Lowest energy at 3/2 flux quanta per cell in a rectangular lattice with plane group pg

A spinless charge in the infinite plane has H = (−i∇ − A)² + V, with

V = −0.4 C₁ + 0.2 C₂ + 0.2 C₃
C₁ = cos x
C₂ = sin x cos y
C₃ = sin 2x sin y

The coordinates are the phases bᵢ·r of the cell's reciprocal basis, so ∇² = ∂x² + 1.5∂y², with energies in units of ħ²b₁²/2m. Reciprocal vectors G = (h, j) have integer entries, and |G|² = h² + 1.5j². Lengths are in units of 1/b₁. The field B = curl A is uniform, and B times the cell's area is 2π × 3/2. Bound the bottom E₀ of the spectrum.

Bounds are rounded outwards (lower ones down, upper ones up) unless marked ≈, and the factors exp(−X/2) and √(1 − exp(−X)) below are rounded up. Percentages come from the printed numbers.

The cell's area is 4π²/√1.5, so B ≈ 0.2923863, and without V the Landau levels are (2n + 1)B. Term by term V ≥ −(0.4×1 + 0.2×1 + 0.2×1) = −0.8, and subdividing the cell proves V ≥ v = −0.549. Hence E₀ ≥ B + v ≥ −0.257. By the diamagnetic inequality, E₀ is also at least its value with no field, which plane waves put above −0.081. To mix the two, let K = (−i∇ − A)² ≥ B and write H = 0.6K + (0.4K + V). The bracket is at least the bottom of −0.4∇² + V, which plane waves put above −0.164. So E₀ ≥ 0.6B − 0.164 ≥ 0.011, better than either.

Let P project on the lowest Landau level. It turns a wave exp(iG·r) into exp(−X/2) times a unitary, with X = |G|²/2B. These are the waves of V and V²:

wave | G² | sum of coefficients' sizes ≤ | X | exp(−X/2) ≤
C₁ | 1 | 1 | 1.71 | 0.426
C₂ | 2.5 | 1 | 4.28 | 0.118
C₃ | 5.5 | 1 | 9.41 | 0.010
C₄ = sin x sin y | 2.5 | 1 | 4.28 | 0.118
C₅ = cos 2x | 4 | 1 | 6.84 | 0.033
C₆ = sin 2x cos y | 5.5 | 1 | 9.41 | 0.010
C₈ = cos x sin 2y | 7 | 1 | 12.0 | 0.003
C₉ = cos 2x cos 2y | 10 | 1 | 17.1 | 0.001
C₁₀ = sin 3x sin y | 10.5 | 1 | 18.0 | 0.001
C₁₁ = cos 3x sin 2y | 15 | 1 | 25.7 | 0.001
C₁₂ = cos 4x | 16 | 1 | 27.4 | 0.001
C₁₃ = cos 4x cos 2y | 22 | 1 | 37.6 | 0.001

So ‖PVP‖ ≤ 0.4×0.426 + 0.2×0.118 + 0.2×0.01 = 0.196. Each wave leaks out of the level with amplitude √(1 − exp(−X)), so the squared coupling to higher levels is at most (0.4×0.906 + 0.2×0.994 + 0.2×1)² ≤ 0.580. It's also at most ‖PV²P‖, and
V² = 0.1 − 0.08 C₄ + 0.07 C₅ − 0.08 C₆ + 0.02 C₈ − 0.01 C₉ − 0.08 C₁₀ − 0.02 C₁₁ − 0.01 C₁₂ + 0.01 C₁₃
makes that at most 0.1 + 0.08×0.118 + 0.07×0.033 + 0.08×0.01 + 0.02×0.003 + 0.01×0.001 + 0.08×0.001 + 0.02×0.001 + 0.01×0.001 + 0.01×0.001 ≤ 0.113. The two blocks of H are at least B − 0.196 ≥ 0.0963 and 3B + v ≥ 0.3281. The 2×2 matrix with that diagonal and squared coupling 0.113 gives E₀ ≥ −0.144, which is no improvement. From above, the level's Gaussian state damps each wave by exp(−X). Centred at (0, 0)π, where C₁ ≈ 1.00, C₂ ≈ 0 and C₃ ≈ 0, it gives E₀ ≤ 0.221.

The unitaries for (1, 0) and (0, 1) commute up to exp(±2πi × 2/3), so they reduce to 3×3 clock and shift matrices, times phases exp(iθ₁) and exp(iθ₂). Now let P keep N levels. At each θ, Ritz's method gives an upper bound. Any E < (2N + 1)B + v is a lower one if no eigenvalue falls below it on subtracting [PV²P − (PVP)²]/[(2N + 1)B + v − E] (Schur). The best state's energy is stationary in θ, so a grid of half-spacing δ misses it by at most ½Σ|V(G)|(|h| + |j|)²δ² ≈ 1.50δ², an allowance that the lower bounds include.

N | (2N + 1)B + v | E₀ ≥ | E₀ ≤ | width/(B − E₀) | allowance for θ | time
1 | 0.33 | −0.071 | 0.122 | 92% | 0.0051 | 0.3 s
2 | 0.91 | 0.037 | 0.121 | 40% | 0.00056 | 0.9 s
4 | 2.08 | 0.076 | 0.092 | 7.6% | 6.3×10⁻⁵ | 2.5 s
8 | 4.42 | 0.0819 | 0.0842 | 1.1% | 6.3×10⁻⁵ | 2.5 s
20 | 11.44 | 0.082583 | 0.082658 | 0.036% | 6.3×10⁻⁵ | 7.7 s

So 0.082583 ≤ E₀ ≤ 0.082658, and the lattice lowers the energy by between 0.209728 and 0.209804. The lowest level's upper bound alone finds 81% of the proved 0.209728. At other fields:

flux quanta | B | E₀ | B − E₀
0 | 0 | [−0.081, −0.080] | [0.080, 0.081]
1 | 0.1949 | [0.018, 0.025] | [0.169, 0.177]
3/2 | 0.2923863 | [0.082583, 0.082658] | [0.209728, 0.209804]
4 | 0.7797 | [0.470, 0.472] | [0.307, 0.310]